Choosing moments to bound the energy of a nine-site piece of the triangular lattice in the Hubbard model

The sites, with one orbital each, lie on a triangular grid:

 1
   2   3   4
 5   6       7
       8   9

The 11 nearest-neighbour bonds are 1–2–3–4, 5–6, 8–9, 2–5, 2–6, 3–6, 4–7, 6–8 and 7–9. The Hamiltonian is H = −t Σ hᵢⱼ + U Σ nᵢ↑nᵢ↓, where hᵢⱼ = Σσ (c†ᵢσ cⱼσ + h.c.) hops along a bond. Here t = 1 and U = 12, so energies are in units of t.

E₀ is the lowest energy of this finite lattice model with eight electrons. Which of 11 families of constraints raise a lower bound on it most cheaply?

Bounds are rounded outwards (lower ones down, upper ones up), and in the table of candidates, shares between 1.5% and 2% are rounded down. Unless stated otherwise, gaps and percentages come from the printed numbers.

The one-electron levels are −2.889, −1.602, −1.043, −0.425, 0, 0.841, 1.259, 1.727 and 2.132, so eight free electrons close a shell below a gap of 0.425, at a total of −11.92. With the interaction, the best determinant found, with Sᶻ = 1, gives E₀ ≤ −3.2374, and a Lanczos vector of spin 1 over 15,876 determinants gives E₀ ≤ −4.5073. Their difference, 1.2699, serves as the correlation energy.

A ground state makes the matrix ⟨A†B⟩ positive semidefinite for A, B in any list of operators, and has ⟨A†(Σnᵢ − 8)⟩ = 0, so the least ⟨H⟩ under these conditions is a lower bound. The first list has 1, cᵢσ, nᵢ, nᵢ↑nᵢ↓, cᵢ↑cᵢ↓, the spins Sᵢ and their adjoints. Averaging over spin rotations leaves 270 unknown moments, and the bound is −11.8974. No state has the optimal moments found. They make site 4 empty, single and double with probabilities p₀ = 0.000, p₁ = 1.000 and p₂ = 0.000, for which Cauchy–Schwarz limits √(⟨h₃₄⟩² + ⟨h₄₇⟩²) to √(8p₁)(√p₀ + √p₂) = 0.00, yet they have √(1.410² + 1.214²) = 1.86.

At site 3 the equations of motion are
  [c₃↑, H] = −c₂↑ − c₄↑ − c₆↑ + 12n₃↓c₃↑,
  [n₃↓c₃↑, H] = 12n₃↓c₃↑ − (n₃↓c₂↑ − S⁻₃c₂↓ + c†₂↓c₃↑c₃↓) − (n₃↓c₄↑ − S⁻₃c₄↓ + c†₄↓c₃↑c₃↓) − (n₃↓c₆↑ − S⁻₃c₆↓ + c†₆↓c₃↑c₃↓).
They suggest some of these 11 candidates, each taken together with adjoints, spin-rotated images and i ↔ j:
- Hubbard operators: nᵢ↓cᵢ↑ on the 9 sites
- bond hops: c†ᵢσ cⱼσ′ on the 11 bonds
- bond pairs: cᵢσ cⱼσ′ on the 11 bonds
- spin-dressed electrons: Sᶻᵢcⱼ↑ + S⁻ᵢcⱼ↓ on the 11 bonds
- charge-dressed electrons: nᵢcⱼ↑ on the 11 bonds
- spin-3/2 operators: S⁺ᵢcⱼ↓ on the 11 bonds
- assisted hops: Σσ (nᵢ,−σ − ½)c†ᵢσ cⱼσ on the 11 bonds
- distant charge dressings: nᵢcₖ↑ on the 13 pairs i, k two bonds apart
- distant pair dressings: c†ₖ↓cᵢ↑cᵢ↓ on the 13 pairs i, k two bonds apart
- two-site density matrices: ρ ⪰ 0 on the 11 bonds
- three-site density matrices: ρ ⪰ 0 on the 16 connected triples

Each round tries every candidate left. The table gives the share of the remaining gap that it closes, and in brackets the moments that it adds. Of those that close at least 2% and a third of the round's largest share, the best per added moment is kept. A row ends when its family is kept, and too large means over 3500 moments. Nothing tried in round 6 reaches 2%, so we stop there. Figures for sets whose bounds aren't printed use unrounded values.

candidate | round 1 | round 2 | round 3 | round 4 | round 5 | round 6
Hubbard operators | 80% (108) | 70% (75)
bond hops | 68% (439) | 57% (417) | 7% (417) | 4% (363) | <0.1% (267) | 0% (267)
bond pairs | 51% (209) | 36% (187) | 0% (187) | 0% (167) | 0.3% (113) | 0.1% (113)
spin-dressed electrons | 0% (387) | 32% (354) | 42% (496)
charge-dressed electrons | 43% (381) | 14% (348) | 8% (490) | 15% (774) | 10% (586)
spin-3/2 operators | 0% (290) | 13% (268) | 1.9% (268) | 15% (136) | 0% (136) | 0% (136)
assisted hops | 64% (822) | 39% (789) | 1% (776) | <0.1% (764) | 2% (452) | 1% (452)
distant charge dressings | 0.3% (494) | 0.4% (494) | 8% (613) | 4% (1059) | 4% (947) | too large
distant pair dressings | 1.5% (466) | 1.5% (466) | 4% (622) | 3% (1010) | 4% (926) | too large
two-site density matrices | 54% (33)
three-site density matrices | 84% (1160) | 65% (1127) | 46% (1088) | 49% (904)

round | added | moments | largest block | seconds for the kept set | E₀ ≥ | gap/correlation energy
1 | two-site density matrices | 303 | 18 | 0.2 | −7.9235 | 269%
2 | Hubbard operators | 378 | 18 | 0.2 | −5.5302 | 81%
3 | spin-dressed electrons | 874 | 40 | 0.5 | −5.1039 | 47%
4 | three-site density matrices | 1778 | 40 | 3.5 | −4.8105 | 24%
5 | charge-dressed electrons | 2364 | 62 | 7.4 | −4.7790 | 21%

The spin-dressed electrons work together with the two-site density matrices: they raise the bound by under 0.001 in round 1, but by 1.078 in round 2. Once the Hubbard operators are in, the gain from three-site density matrices falls from 2.214 to 0.466. Leaving one family out of the final set multiplies its gap by 1.00 (two-site density matrices), 2.3 (Hubbard operators), 1.82 (spin-dressed electrons), 1.87 (three-site density matrices) and 1.12 (charge-dressed electrons).

Here are some uncertified moments of the optima found, beside the trial state's. Some spin correlations are left out.

moment | round 1 | round 2 | round 5 | trial state
⟨n₁⟩ | 0.892 | 0.966 | 0.951 | 0.955
⟨n₂⟩ | 0.771 | 0.798 | 0.766 | 0.733
⟨n₃⟩ | 0.867 | 0.823 | 0.845 | 0.854
⟨n₄⟩ | 0.955 | 0.944 | 0.947 | 0.965
⟨n₅⟩ | 0.818 | 0.859 | 0.882 | 0.882
⟨n₁↑n₁↓⟩ | 0.007 | 0.007 | 0.006 | 0.003
⟨n₂↑n₂↓⟩ | 0.028 | 0.029 | 0.022 | 0.020
⟨n₃↑n₃↓⟩ | 0.028 | 0.018 | 0.021 | 0.019
⟨n₄↑n₄↓⟩ | 0.038 | 0.020 | 0.020 | 0.017
⟨n₅↑n₅↓⟩ | 0.008 | 0.013 | 0.012 | 0.012
⟨h₁₂⟩ | 0.856 | 0.611 | 0.507 | 0.408
⟨h₂₃⟩ | 1.024 | 0.729 | 0.652 | 0.620
⟨h₂₅⟩ | 0.921 | 0.744 | 0.593 | 0.586
⟨h₂₆⟩ | 0.897 | 0.671 | 0.758 | 0.897
⟨h₃₄⟩ | 1.055 | 0.662 | 0.618 | 0.481
⟨S₁·S₂⟩ | – | – | −0.239 | −0.101
⟨S₂·S₃⟩ | – | – | −0.168 | −0.164
⟨S₂·S₅⟩ | – | – | −0.169 | −0.170
⟨S₂·S₆⟩ | – | – | −0.156 | −0.224

The mean occupations per one-electron orbital, each rounded on its own, are:

level | round 1 | round 2 | round 5 | trial state
−2.889 | 1.954 | 1.760 | 1.617 | 1.605
−1.602 | 1.923 | 1.528 | 1.444 | 1.393
−1.043 | 1.783 | 1.333 | 1.357 | 1.305
−0.425 | 1.585 | 1.085 | 1.049 | 0.927
0.000 | 0.455 | 0.952 | 0.984 | 0.990
0.841 | 0.132 | 0.595 | 0.537 | 0.644
1.259 | 0.055 | 0.324 | 0.372 | 0.462
1.727 | 0.093 | 0.170 | 0.263 | 0.306
2.132 | 0.019 | 0.253 | 0.377 | 0.368

With the multipliers checked in interval arithmetic, the families kept give −4.7790 ≤ E₀ ≤ −4.5073. For other values of U, here is the bracket with the first list and Hubbard operators, and the share of it that one more family closes.

U | −8 | −2 | 1 | 2 | 4 | 8 | 16
E₀ ≤ | −35.366 | −16.301 | −10.213 | −8.854 | −7.064 | −5.296 | −4.075
E₀ ≥ | −36.369 | −16.718 | −10.456 | −9.480 | −8.151 | −6.714 | −5.535
bond hops | 1% | 1% | 8% | 8% | 7% | 4% | 2%
bond pairs | 0% | 0% | 0% | 0% | 0% | 0% | 0%
spin-dressed electrons | 13% | 28% | 62% | 57% | 55% | 53% | 55%
charge-dressed electrons | 28% | 30% | 20% | 15% | 14% | 18% | 29%
spin-3/2 operators | 0% | 0% | 0% | 0% | 0% | 0% | 0%
assisted hops | 1% | 0% | 2% | 3% | 3% | 14% | 35%
distant charge dressings | 6% | 20% | 17% | 10% | 8% | 7% | 10%
distant pair dressings | 5% | 15% | 16% | 8% | 5% | 4% | 3%
two-site density matrices | 1% | 1% | 6% | 5% | 7% | 19% | 39%
three-site density matrices | 28% | 14% | 27% | 26% | 36% | 52% | 69%